Particular solutions in a notched quadrilateral

The vertices are A(0, 0), B(8, 1), C(6, 2) and D(4, 6), anticlockwise. Enclose the lowest eigenvalues of the continuum −∇² with hard walls.

Bounds are rounded outwards (lower ones down, upper ones up), and the relative error ε is rounded up.

In polar coordinates about a corner, with θ = 0 on the next side and continuous across the polygon, write [ν] = J_ν(1.13r) sin νθ. If ν is a multiple of 180°/angle, this vanishes on both adjacent sides. The sum u of the terms below solves −∇²u = 1.13²u exactly, and is fitted to be small on the walls. Every fit starts from an accurate finite-element estimate of the level.

corner | angle | terms | r, θ at (4, 2.5) | value there
A | 49.18° | 0.11[3.660] − 0.01[7.319] | 4.717, 24.9° | 0.0435
B | 33.69° | −0.01[5.343] | 4.272, 6.0° | −0.0010
C | 216.87° | 0.64[0.830] + 1.15[1.660] + 0.96[2.490] − 0.6[3.320] − 0.82[4.150] + 1.04[4.980] − 0.34[5.810] + 0.99[6.640] + 0.7[7.470] | 2.062, 49.4° | 0.9956
D | 60.26° | −0.09[2.987] + 0.03[5.975] | 3.500, 33.7° | −0.0385

side | u at its midpoint, corner by corner | proved bound on its size along the side
AB | 0.0142 − 0.0070 = 0.0072 | 0.0097
BC | −0.00910 + 0.00782 = −0.00128 | 0.0017
CD | 0.0002 + 0.0018 = 0.0020 | 0.0034
DA | −0.0025 + 0.0006 = −0.0019 | 0.014

On the disc of radius 1.55 about (4, 2.5), the angular mean of u is 1.000 J₀(1.13r), whose square integrates to 1.000²π×1.55²(J₀² + J₁²), with J₀ = 0.368 and J₁ = 0.580 at the rim. So ‖u‖ ≥ 1.88. Then ε = (wall maximum)√area/‖u‖ ≤ 0.014√19/1.88 ≤ 0.033, and Moler–Payne puts a level between 1.13²/(1 ± ε), in [1.236, 1.321]. It is λ₁, since finite elements prove λ₂ ≥ 2.74. Longer sums, with the wavenumber refitted, give:

terms | relative error ε | lower | upper | time
16 | 0.0083 | 1.265 | 1.288 | 0.2 s
24 | 0.0012 | 1.2750 | 1.2782 | 0.3 s
32 | 0.00031 | 1.27619 | 1.27699 | 0.4 s
40 | 5.4×10⁻⁵ | 1.27651 | 1.27666 | 0.5 s
48 | 9.9×10⁻⁶ | 1.276573 | 1.276599 | 0.6 s

With one corner left out and all 32 terms placed at the others, ε is 0.052 without C (ν = 0.830), 9.9×10⁻⁵ without B (ν = 5.343), 7.1×10⁻⁵ without A (ν = 3.660) and 6.8×10⁻⁵ without D (ν = 2.987).

Higher levels are enclosed in the same way, and numbered by finite-element bounds on their neighbours.

level | the one before ≤ | the next ≥ | ε, 48 terms | enclosure
2 | 1.28 | 3.12 | 1.7×10⁻⁵ | 2.778283 to 2.778378
3 | 2.78 | 4.65 | 4.6×10⁻⁵ | 3.15474 to 3.15504
4 | 3.16 | 5.39 | 5.2×10⁻⁵ | 4.73762 to 4.73813